Four electrons in a tilted box with a barrier, in one dimension

Four electrons (ħ = m = 1) move in the continuum between hard walls at x = ±6, in the potential v(x) = 0.1x + 2χ[−0.5, 0.5], where χ is 1 on its interval and 0 elsewhere. They have the softened Coulomb repulsion w(r) = 0.5/√(r² + 0.0625). E is the lowest singlet, and E′ the lowest triplet.

Bounds, including those on w, one-electron levels and Onsager's cost, are rounded outwards (lower ones down, upper ones up). Gaps come from the printed numbers.

The lowest one-electron levels are:
orbital | free wavenumber | energy to first order in v | certified at least
1 | (1/12)π | 0.034 + 0.331 | −0.191
2 | (1/6)π | 0.137 + 0.008 | 0.251
3 | (1/4)π | 0.308 + 0.317 | 0.408
4 | (1/3)π | 0.548 + 0.029 | 0.825
5 | (5/12)π | 0.857 + 0.290 | 0.942
6 | (1/2)π | 1.234 + 0.061 | 1.492
Dropping w gives E ≥ −2 × 0.191 + 2 × 0.251 = 0.120, and w ≥ w(12) ≥ 0.041 for each of six pairs raises that to 0.366.

Onsager: w is positive definite, so the four electrons with countercharges 0.5, 0.7, 0.4 and 0.4 at −4.5, −3, 0.75 and 3.5 have energy ≥ 0, self-terms included. In place of their repulsion, v gains 0.5w(|x + 4.5|) + 0.7w(|x + 3|) + 0.4w(|x − 0.75|) + 0.4w(|x − 3.5|), at a cost of ½(4 + 0.5² + 0.7² + 0.4² + 0.4²)w(0) + 0.35w(1.5) + 0.16w(2.75) + 0.28w(3.75) + 0.2w(5.25) + 0.28w(6.5) + 0.2w(8) ≤ 5.295. The new levels give E ≥ 2 × 0.683 + 2 × 0.917 − 5.295 = −2.095, worse than dropping w.

A preliminary trial state gives E ≤ 1.87. Bazley's inequality w ≥ P[P(w + c)⁻¹P]⁻¹P − c holds for any projection P and shift c > 0. If P keeps the orbital products with energy under the cutoff 1.87 + 6c, all others stay at or above 1.87, and a finite matrix gives the bound. Projected singly, the pairs in the orbitals (1,1,2,2), even or odd under exchange, would trade means for harmonic means:
pair | number | ⟨w⟩ | 1/⟨1/(w + 0.02)⟩ − 0.02
(1,1) even | 1 | 0.689 | 0.419
(1,2) odd | 3 | 0.498 − 0.236 ≈ 0.262 | 0.216
(1,2) even | 1 | 0.498 + 0.236 ≈ 0.734 | 0.431
(2,2) even | 1 | 0.576 | 0.276
First order is about 0.120 + 0.689 + 3 × 0.262 + 0.734 + 0.576 ≈ 2.905. The cutoff 1.99 keeps 39 singlets and gives 1.684. The best trial state's main configurations in the first eight orbitals have these uncertified weights.
orbitals | energy | in that matrix's lowest state | in the best trial state
(1,1,2,3) | −2 × 0.191 + 0.251 + 0.408 = 0.277 | 0.7764 | 0.4842
(1,1,3,3) | −2 × 0.191 + 2 × 0.408 = 0.434 | 0.1257 | 0.3135
(2,2,3,3) | 2 × 0.251 + 2 × 0.408 = 1.318 | 0.0076 | 0.0326
(1,1,4,4) | −2 × 0.191 + 2 × 0.825 = 1.268 | 0.0083 | 0.0279
(1,1,3,5) | −2 × 0.191 + 0.408 + 0.942 = 0.968 | 0.0098 | 0.0202
(1,1,3,6) | −2 × 0.191 + 0.408 + 1.492 = 1.518 | 0.0044 | 0.0172
(1,1,2,4) | −2 × 0.191 + 0.251 + 0.825 = 0.694 | 0.0200 | 0.0166
all others | – | 0.0478 | 0.0878

Rayleigh–Ritz gives upper bounds, and gaps are relative to w's effect, 1.73.
c | cutoff | states | lower | upper | gap | time
0.02 | 1.99 | 39 | 1.68 | 1.90 | 13% | 50 ms
0.2 | 3.07 | 104 | 1.765 | 1.862 | 5.6% | 70 ms
0.5 | 4.87 | 295 | 1.804 | 1.851 | 2.7% | 0.13 s
1 | 7.87 | 902 | 1.825 | 1.846 | 1.2% | 0.45 s
So 1.825 ≤ E ≤ 1.846. The trial state has ⟨Σw⟩ ≈ 1.30 and largest natural occupations 1.886, 1.782, 0.196, 0.091.

The same method encloses the other states.
state | bound without w | main orbitals and weight | lower | upper | minus E
lowest triplet | 0.277 | (1,1,2,3), 85% | 1.853 | 1.878 | [0.007, 0.053]
lowest quintet | 1.293 | (1,2,3,4), 88% | 2.20033 | 2.20101 | [0.35433, 0.37601]
The ratio of the quintet's excitation energy to the triplet's lies in [6.6, 53.8].

Other repulsions give:
w | E | E′ − E (≥ 0 by Lieb–Mattis)
0.05/√(r² + 0.0625) | [0.3913, 0.3931] | [0.05811, 0.06091]
0.125/√(r² + 0.0625) | [0.6918, 0.6966] | [0.0024, 0.0154]
0.25/√(r² + 0.0625) | [1.088, 1.109] | [0, 0.029]
0.75/√(r² + 0.0625) | [2.398, 2.422] | [0.055, 0.109]